Temple and Lehmann bounds for a string-breaking potential for charmonium in the p wave

In the continuum in three dimensions, H = −0.625∇² + V(r), in GeV and GeV⁻¹, for two quarks of mass 1.6, with V(r) = −0.5/r + 2(1 − e^(−0.1r)). Bound the lowest level E with ℓ = 1, using N-term polynomials in r times r² e^(−0.7r) or in r² times r² e^(−0.1r²) as reduced radial functions. Errors are relative to the binding energy below V(∞) = 2.

Bounds are rounded outwards (lower ones down, upper ones up), and Temple's parameter ρ is rounded down. Errors and the gap come from the printed numbers.

Temple's bound, E ≥ ⟨H⟩ − σ²/(ρ − ⟨H⟩) with σ² = ⟨H²⟩ − ⟨H⟩², follows from (H − E)(H − ρ) ≥ 0. It needs a ρ above ⟨H⟩ and no higher than the rest of this sector's spectrum. Interval arithmetic shows V + 1.25/r² ≥ 1.3207 + 0.01937203125/sinh²(0.17r) − 1.18935963125 sech²(0.17r). That Pöschl–Teller potential, a constant plus 0.625[α²s(s − 1)/sinh²(αr) − α²b(b + 1) sech²(αr)] with α = 0.17, s = 1.65 and b = 7.63, adds 0.625[−α²(b − s − 2n)²] to that constant for n nodes. It therefore has its second level at 1.3207 + 0.625[−(0.17·3.98)²] ≈ 1.0346, so take ρ = 1.03. For reference, node counting gives 0.69963717 < E < 0.69963718. The tables give the N-term Ritz upper bound, that state's variance and Temple bound, and Lehmann's lower bound. Brackets give errors from the middle of the node count's interval.

For u = r² e^(−0.7r), Hu/u = 1.25/r + 1.69375 − 2e^(−0.1r). ⟨1/r⟩ = 7/20 = 0.35 and ⟨e^(−0.1r)⟩ = 537824/759375 ≈ 0.7082456, so ⟨H⟩ ≈ 0.714759. The square is 1.5625/r² + 4.234375/r + 2.8687890625 − 5e^(−0.1r)/r − 6.775e^(−0.1r) + 4e^(−0.2r), so ⟨H²⟩ ≈ 0.255208 + 1.482031 + 2.868789 − 1.327960 − 4.798364 + 2.051636 ≈ 0.531340 and σ² ≈ 0.020460. Temple subtracts 0.020460/0.31524 ≈ 0.06490.
With u normalized and ru added, the matrices of 1, H and H² are S ≈ [[1, 3.57143], [3.57143, 15.3061]], H ≈ [[0.714759, 2.57747], [2.57747, 12.1275]] and G ≈ [[0.53134, 1.86344], [1.86344, 10.0476]]. From the unrounded entries, Ritz's equation is λ² − 1.82561λ + 0.793750 ≈ 0. Lehmann's bound, the best Temple bound in the span, is the root below ρ of det(G − ρH − λ(H − ρS)), here λ² − 3.46052λ + 1.91406 ≈ 0.
N | Ritz | its σ² | its Temple bound | Lehmann
1 | 0.715 (1.2%) | 0.0205 | 0.649 (3.9%) | 0.649 (3.9%)
2 | 0.715 (1.2%) | 0.0243 | 0.637 (4.8%) | 0.6911 (0.66%)
3 | 0.7028 (0.24%) | 0.003403 | 0.6923 (0.56%) | 0.6985 (0.087%)
4 | 0.69984 (0.016%) | 0.000678 | 0.6977 (0.15%) | 0.69888 (0.058%)
6 | 0.699703 (0.0051%) | 0.000218 | 0.69904 (0.046%) | 0.69945 (0.014%)
8 | 0.69963810 (0.000071%) | 9.66×10⁻⁶ | 0.699608 (0.0022%) | 0.699626 (0.00086%)
At N = 8 (0.1 s), the Ritz state's innermost 1% of probability carries 82% of σ², and its outermost 1% carries 3%. The node count's ρ = 1.049 would take Lehmann's bound to 0.6996299 (0.00056%).

For u = r² e^(−0.1r²), Hu/u = −0.5/r + 2.625 − 0.025r² − 2e^(−0.1r). ⟨1/r⟩ = 4√5/(15√π) ≈ 0.3364177, ⟨r²⟩ = 25/2 = 12.5 and ⟨e^(−0.1r)⟩ ≈ 0.7185056, so ⟨H⟩ ≈ 0.707280. The square is 0.25/r² − 2.625/r + 6.890625 + 0.025r − 0.13125r² + 0.000625r⁴ + 2e^(−0.1r)/r − 10.5e^(−0.1r) + 0.1r²e^(−0.1r) + 4e^(−0.2r), so ⟨H²⟩ ≈ 0.033333 − 0.883096 + 6.890625 + 0.084104 − 1.640625 + 0.136719 + 0.502697 − 7.544309 + 0.839786 + 2.088617 ≈ 0.507851 and σ² ≈ 0.007606. Temple subtracts 0.007606/0.3227 ≈ 0.02357.
Adding r²u gives S ≈ [[1, 12.5], [12.5, 218.75]], H ≈ [[0.70728, 8.86595], [8.86595, 179.72]] and G ≈ [[0.507851, 6.38688], [6.38688, 156.88]]. From the unrounded entries, Ritz's equation is λ² − 1.80462λ + 0.776114 ≈ 0. Lehmann's is λ² − 2.08954λ + 0.961197 ≈ 0.
N | Ritz | its σ² | its Temple bound | Lehmann
1 | 0.7073 (0.59%) | 0.00761 | 0.683 (1.3%) | 0.683 (1.3%)
2 | 0.7073 (0.59%) | 0.00761 | 0.683 (1.3%) | 0.683 (1.3%)
3 | 0.70105 (0.11%) | 0.00302 | 0.6918 (0.60%) | 0.6940 (0.43%)
4 | 0.70071 (0.083%) | 0.00256 | 0.6929 (0.52%) | 0.6940 (0.43%)
6 | 0.69998 (0.026%) | 0.00134 | 0.6959 (0.29%) | 0.6965 (0.24%)
8 | 0.69980 (0.013%) | 0.000861 | 0.6971 (0.20%) | 0.6975 (0.16%)
At N = 8 (2.3 s), the Ritz state's innermost 1% of probability carries 69% of σ², and its outermost 1% carries 4%.

With ρ = 1.03, the tables give at best 0.699626 ≤ E ≤ 0.69963810, a gap of 0.00093%.